Blume–Emery–Griffiths model on the stacked kagome lattice, with J₁, J₁′, J₂, K₁ and D

The infinite stacked kagome lattice consists of the integer points (x, y, z) with x and y not both even, with metric R² = x² + xy + y² + z². Each site has a spin S = 0 or ±1, and H = Σ J SᵢSⱼ + Σ K Sᵢ²Sⱼ² + Σ D Sᵢ², counting each pair once, with couplings labelled by symmetry class.

class | R² | example | pairs per site
1 | 1 | (1,0,0) to (0,1,0), Δz = 0 | 2
1′ | 1 | (1,0,0) to (1,0,1), Δz = ±1 | 1
2 | 2 | (0,1,0) to (1,0,1) | 4

Bound the ground-state energy per site, E₀, for (J₁, J₁′, J₂, K₁, D) = (2, 2, −1, −2, 2), (3, 3, 1, 3, 2) and (−3, 2, 1, 2, 1).

With spatial averages Q = ⟨S²⟩, C = ⟨SᵢSⱼ⟩ and X = ⟨Sᵢ²Sⱼ²⟩, the energy per site is E = 2J₁C₁ + J₁′C₁′ + 4J₂C₂ + 2K₁X₁ + DQ. An inequality that holds in every state of a small cluster can be averaged over all the cluster's symmetry images. That makes it a linear constraint on these moments in any configuration, periodic or not. Below, a, b, c, … are the values on a cluster's sites, in order, and brackets give the classes of their pairs. Each step adds a constraint that the last optimum violates, and minimizes E again. The steps were picked from a wider search, with the final certificate known.

For (2, 2, −1, −2, 2), E = 2Q + 4C₁ + 2C₁′ − 4C₂ − 4X₁. Term by term, E ≥ −14 at the moments (Q, C₁, C₁′, C₂, X₁) = (0, −1, −1, 1, 1).
On the pair a (0,1,0), b (1,0,1) [in class 2], the integer N = b−a has ⟨N⟩ = 0 and ⟨N²⟩ = 2Q − 2C₂, so N(N−1) ≥ 0 gives L₁ = Q − C₂ ≥ 0. It was −1 at the last optimum; now linear programming gives E ≥ −12 at (1, −1, −1, 1, 1).
On the triangle a (1,0,0), b (0,1,0), c (1,1,1) [ab in class 1; ac, bc in 2], (a+b−2c)(a+b−2c−1) ≥ 0 gives L₂ = 3Q + C₁ − 4C₂ ≥ 0. It was −2; now E ≥ −10 at (1, −1, −1, 1/2, 1).
On the sites of L₂, a² + b² + ab − ac − bc − a²b² ≥ 0 in all 3³ states, so L₃ = 2Q + C₁ − 2C₂ − X₁ ≥ 0. It was −1; now E ≥ −8 at (1, −1, −1, 0, 1).
On (1,0,0), (0,1,0), (1,0,1) [ab in 1; ac in 1′; bc in 2], a² + b² + ab + ac + bc − a²b² ≥ 0 in all 3³ states, so L₄ = 2Q + C₁ + C₁′ + C₂ − X₁ ≥ 0. It was −1; now E ≥ −20/3 at (1, −1, −1, 1/3, 1/3).
The certificate is E + 20/3 = (8/3)L₃ + (4/3)L₄ + 6(1 − Q) + (2/3)(1 + C₁′), in which no term is negative. From above, a search of periodic cells suggests S = −1 where x + z ≡ 0 mod 2; otherwise S = +1 (6-site cell). Per cell SᵢSⱼ sums to −4 over 12, −6 over 6 and 8 over 24 pairs, and the moments are (1, −1/3, −1, 1/3, 1), so E₀ = −20/3.
Relative to the ordering energy (a uniformly random configuration’s energy minus this one’s), −4/9 + 20/3 = 56/9, the gap went 118%, 86%, 54%, 21%, 0, and dropping one constraint reopens it to 38% (L₃) or 21% (L₄). The simpler choice of S = 0 everywhere has moments (0, 0, 0, 0, 0), so the certificate's nonzero terms are 1 − Q = 1 and 1 + C₁′ = 1, and it lies 6·1 + (2/3)·1 = 20/3 above the lower bound.

For (3, 3, 1, 3, 2), E = 2Q + 6C₁ + 3C₁′ + 4C₂ + 6X₁. With L₁ to L₄, E ≥ −8 at (1, −1, 0, −1, 0).
On (1,0,0), (0,1,0) [in class 1], ab + a²b² ≥ 0 in all 3² states, so L₅ = C₁ + X₁ ≥ 0. It was −1; now E ≥ −5 at (1, 0, −1, −1, 0).
On the sites of L₂, 2c² + ab + 2ac + 2bc + a²b² ≥ 0 in all 3³ states, so L₆ = 2Q + C₁ + 4C₂ + X₁ ≥ 0. It was −2; now E ≥ −3 at (2/3, 0, −1, −1/3, 0).
On (1,0,0), (1,0,1) [in class 1′], a² + b² + 2ab ≥ 0 in all 3² states, so L₇ = Q + C₁′ ≥ 0. It was −1/3, but (1, −1/4, −1, −1/2, 1/4) still reaches −3.
On the sites of L₄, a² + c² + ab + 2ac + bc ≥ 0 in all 3³ states, so L₈ = 2Q + C₁ + 2C₁′ + C₂ ≥ 0. It was −3/4; now E ≥ −9/4 at (1, 0, −3/4, −1/2, 0).
On the sites of L₅, −a² − b² + a²b² ≥ −1 in all 3² states, so L₉ = 1 − 2Q + X₁ ≥ 0. It was −1; now E ≥ −9/8 at (1/2, 0, −3/8, −1/4, 0).
On (1,0,0), (0,1,0), (1,1,0) [all pairs in class 1], −a² − b² − c² + a²b² + a²c² + b²c² ≥ −1 in all 3³ states, so L₁₀ = 1 − 3Q + 3X₁ ≥ 0. It was −1/2; now E ≥ −1 at (2/3, −1/3, −1/3, −1/3, 1/3).
On a (1,0,0), b (0,1,0), c (1,1,0), d (1,0,1), e (0,1,1), f (1,1,1), add these lines, whose means follow the arrows:
  a² + b² + c² + d² + e² + f² → 6Q
  2(ab + ac + bc + de + df + ef) → 12C₁
  2(ad + be + cf) → 6C₁′
  2(ae + af + bd + bf + cd + ce) → 12C₂
Over 3⁶ states the least sum is 0, so L₁₁ = Q + 2C₁ + C₁′ + 2C₂ ≥ 0. It was −1; now E ≥ −1/3 at (1/3, 0, −1/3, 0, 0).
The certificate is E + 1/3 = 2L₅ + L₇ + (1/3)L₁₀ + 2L₁₁ + 3X₁. Take S = −1 at (1,1,0); S = +1 at (1,1,1); otherwise S = 0, with periods (2,0,0), (0,2,0), (0,0,2) (6-site cell). Per cell SᵢSⱼ sums to 0 over 12, −2 over 6 and 0 over 24 pairs, which matches the optimum, so E₀ = −1/3.
Relative to the ordering energy, 4 + 1/3 = 13/3, the gap went 177%, 108%, 62%, 62%, 44%, 18%, 15%, 0, and dropping one constraint reopens it to 9.2% (L₅), 3.8% (L₁₀) or 15% (L₁₁). Dropping just L₇ costs nothing. For general couplings the multipliers are 2J₁ − 4J₂ on L₅, J₁′ − 2J₂ on L₇, (J₁′ − D)/3 on L₁₀, 2J₂ on L₁₁ and 4J₂ + 2K₁ + D − 2J₁ − J₁′ on X₁. Varying K₁ alone, the proof holds for K₁ ≥ 3/2. Below 3/2 the structure is beaten by S = −1 at (1,0,0), (1,1,1); S = +1 at (1,1,0), (1,0,1); otherwise S = 0, with periods (2,0,0), (0,2,0), (0,0,2) (6-site cell), with moments (2/3, −1/3, −2/3, 1/3, 1/3).

For (−3, 2, 1, 2, 1), E = Q − 6C₁ + 2C₁′ + 4C₂ + 4X₁. With L₁ to L₁₁, E ≥ −8 at (1/3, 1, −1/3, −5/12, 0).
On the sites of L₅, (a−b)(a−b−1) ≥ 0 gives L₁₂ = Q − C₁ ≥ 0. It was −2/3; now E ≥ −7 at (1, 1, −1, −1, 1).
The certificate is E + 7 = L₆ + 2L₇ + 3L₉ + 3L₁₂ + 4(1 − C₁). Take S = −1 where z ≡ 0 mod 2; otherwise S = +1 (6-site cell). Per cell SᵢSⱼ sums to 12 over 12, −6 over 6 and −24 over 24 pairs, which matches the optimum, so E₀ = −7.
Relative to the ordering energy, 22/9 + 7 = 85/9, the gap went 11%, 0, and dropping one constraint reopens it to 11% (L₉) or 11% (L₁₂). Dropping just L₆ or L₇ costs nothing. As C₂ = −1 + (1/4)L₆ − (1/4)L₉ − L₁₂ + (5/4)(1 − C₁), and C₂ ≥ −1 always, any configuration within ε of E₀ has −1 ≤ C₂ ≤ −1 + (5/16)ε.

The searches whose results were kept took 0.4 s.